A one-dimensional cluster A₂B₂ with contact forces

The real line holds two bosons A of mass 5 and two bosons B of mass 4. H = Σpᵢ²/2mᵢ + Σgᵢⱼδ(xᵢ − xⱼ) over six pairs (ħ = 1), where g(AA) = −1, g(AB) = −4 and g(BB) = −1. Is A₂B₂ stable, and where is the bottom E of its spectrum?

Decimal bounds, including those on the margin of stability, are rounded outwards (lower ones down, upper ones up). Percentages come from the printed bounds.

A pair of reduced mass μ has the cusp exp(−κ|x|), with κ = −μg: κ(AA) = 1 × 5/2 = 5/2, κ(AB) = 4 × 20/9 = 80/9 and κ(BB) = 1 × 2 = 2. So A₂ is bound at −½ × 5/2 × 1 = −5/4, AB is bound at −½ × 80/9 × 4 = −160/9 and B₂ is bound at −½ × 2 × 1 = −1.

Hall–Post: the internal kinetic energy is the sum of the pairs' relative ones with weights (mᵢ + mⱼ)/18, and each weight divides that pair's energy. That gives E ≥ −(5/4)/(5/9) − 4 × (160/9)/(1/2) − 1/(4/9) = −2641/18 ≥ −146.7223.

Barta: E is at least the least Hψ/ψ of any positive ψ. The product ψ of the six cusps cancels every δ, and decays in each gap at the rate a = Σκ of the pairs spanning it. With vᵢ = −∂ᵢ ln ψ/mᵢ, the four orderings up to reflection have
ordering | a | v | Hψ/ψ = −Σ½mv² | probability
AABB | 365/18, 320/9, 178/9 | −73/18, −55/18, 71/18, 89/18 | −26645/648 − 15125/648 − 5041/162 − 7921/162 = −5201/36 | 0.2385
ABAB | 365/18, 401/18, 178/9 | −73/18, −1/2, 1/2, 89/18 | −26645/648 − 1/2 − 5/8 − 7921/162 = −3281/36 | 0.3807
ABBA | 365/18, 401/18, 365/18 | −73/18, −1/2, 1/2, 73/18 | −26645/648 − 1/2 − 1/2 − 26645/648 = −26969/324 | 0.1856
BAAB | 178/9, 401/18, 178/9 | −89/18, −1/2, 1/2, 89/18 | −7921/162 − 5/8 − 5/8 − 7921/162 = −32089/324 | 0.1952
The least value, in AABB, proves E ≥ −5201/36 ≥ −144.4723. The probabilities go as 1/Πa, halved for ABBA and BAAB with no separate mirror image, and averaging with their unrounded values gives E ≤ −103.9350.

The v need not be a gradient. Squaring ∂ᵢ + mᵢvᵢ proves E ≥ −max Σ½mv² whenever the separation speeds of two neighbours, before and after their exchange, add up to at least −2g: 2 for AA, 8 for AB and 2 for BB. The optimum rounds to this, with v reversed and negated in mirror images.
ordering | v | Σ½mv²
AABB | −3.53, −2.53, 3.29, 4.29 | 105.6109
ABAB | −4.41, −1.02, 1.16, 5.08 | 105.67785
ABBA | −4.58, −0.5, 0.5, 4.58 | 105.882
BAAB | −5.11, −0.5, 0.5, 5.11 | 105.6984
In ABAB, for instance, AB has 3.39 + 4.61 = 8 with BAAB, BA has 2.18 + 5.82 = 8 with AABB and AB has 3.92 + 4.08 = 8 with ABBA. Hence E ≥ −105.882.

For an upper bound, let the rate in a gap depend freely on the two groups that it separates: a = 21 for A–AB₂, 19.7 for B–A₂B, 33.3 for A₂–B₂ and 23.9 for AB–AB.
ordering | probability, rounded to sum to 1 | v | Σ½mv² | contacts Σga
AABB | 0.2639 | −4.2, −2.46, 3.4, 4.925 | 130.9 | −21 − 133.2 − 19.7 = −173.9
ABAB | 0.3677 | −4.2, −0.725, 0.84, 4.925 | 95.43 | −84 − 95.6 − 78.8 = −258.4
ABBA | 0.1724 | −4.2, −0.725, 0.725, 4.2 | 90.30 | −84 − 23.9 − 84 = −191.9
BAAB | 0.1960 | −4.925, −0.84, 0.84, 4.925 | 100.6 | −78.8 − 23.9 − 78.8 = −181.5
The unrounded entries give E ≤ −104.6649, and sums of 3, 8 and 24 such functions, with identical particles told apart and then symmetrized, give −104.8320, −105.0299 and −105.0917 (0.78 s).

Against E ≤ −105.0917, relative gaps are 40% for Hall–Post, 37% for Barta and 0.57% for the unrounded v, whose bound is −105.6934 (7 ms). Uncertified, the optimum's multipliers (and the trial state) give probability 0.351 (0.368) to ABAB, 0.303 (0.280) to AABB and 0.190 (0.189) to BAAB, the trial state's three likeliest orderings, while ⟨δ⟩ is 9.70 (10.03) for AA, 12.04 (11.94) for AB and 9.08 (9.23) for BB.

The same bound on the fragments gives thresholds of at least −44.6489 for B + A₂B, at least −42.9636 for A + AB₂, −320/9 for AB + AB and −9/4 for A₂ + B₂. So A₂B₂ is stable, by at least 60.4428, or about 58% of |E|.